Two electrons in an oblate quantum dot

Two electrons in a trap with frequencies 1, 1 and 1.5 have the relative Hamiltonian H = p² + ¼[x² + y² + 2.25z²] + λ/r on ℝ³, in oscillator units, with λ = 2. E₁ ≤ E₂ ≤ … are its singlet levels that are odd in z, with angular momentum 1 about that axis.

Bounds, including ρ, are rounded outwards (lower ones down, upper ones up). Gaps come from the printed numbers.

At λ = 0, the levels 1.5(i + ½) + (j + 1), with i odd and j = 1, 3, …, begin with 4.25 at (1, 1), 6.25 at (1, 3), 7.25 at (3, 1), 8.25 at (1, 5) and 9.25 at (3, 3). The tangent 2/r ≥ 3/2.58 − r²/2.58³ takes 0.2329 off each squared trap frequency, leaving modes 1.4202 and 0.8758. So E₁ ≥ 5.044 from 1.1628 + 1.5 × 1.4202 + 2 × 0.8758 and E₂ ≥ 6.796 from 1.1628 + 1.5 × 1.4202 + 4 × 0.8758.

Trial functions are rᵏ Y(l, m = 1) exp(−0.3r²), with θ the angle from the z axis and |l| ≤ k ≤ D. H sends rᵏ to [l(l + 1) − k(k + 1)]rᵏ⁻² + λrᵏ⁻¹ + (1.2k + 1.8)rᵏ + (−0.11 + 0.3125 cos²θ)rᵏ⁺², and between l = 2, 4 and 6, cos²θ has diagonal 3/7, 37/77, 27/55 and couplings √(8/147) and √(280/4719).

Levels rise with λ, and if Eₙ₊₁ ≥ ρ, a state with mean η < ρ and variance σ² proves Eₙ ≥ η − σ²/(ρ − η). So start from E₅ ≥ 9.25, and raise λ while the Ritz value of E₄ (D = 28) stays under that.
λ | Ritz values just below η | η − σ²/(ρ − η) | from here on
2 | 5.14, 7.02, 8.02 | 8.9419 − (1.1×10⁻¹⁶)/(9.25 − 8.9419) | E₄ ≥ 8.941

At λ = 2, take ρ = 8.941. On the lowest three Ritz vectors, each negative eigenvalue μ of H − ρ against (H − ρ)² gives one of Lehmann's lower bounds ρ + 1/μ, from E₃ down. E₁'s gap is relative to its Coulomb shift 0.891.
D | functions | E₃ | E₂ | E₁ | σ² for E₁ | gap | time
4 | 4 | [7.52, 8.22] | [6.94, 7.25] | [5.1387, 5.1479] | 0.028 | 1.0% | 7 ms
6 | 9 | [7.957, 8.033] | [6.996, 7.035] | [5.14098, 5.14137] | 0.0014 | 0.044% | 10 ms
8 | 16 | [8.0138, 8.0192] | [7.0154, 7.0182] | [5.141146, 5.141160] | 4.8×10⁻⁵ | 0.0016% | 10 ms
12 | 36 | [8.0185102, 8.0185185] | [7.0173762, 7.0173802] | [5.141153928, 5.141153936] | 2.8×10⁻⁸ | 9.0×10⁻⁷% | 20 ms
For E₁ alone, ρ = 6.796 would have served too. E₁'s trial state has weights 0.9512, 0.0475, 0.0013 in l = 2, 4, 6, and under 0.0001 in each other l.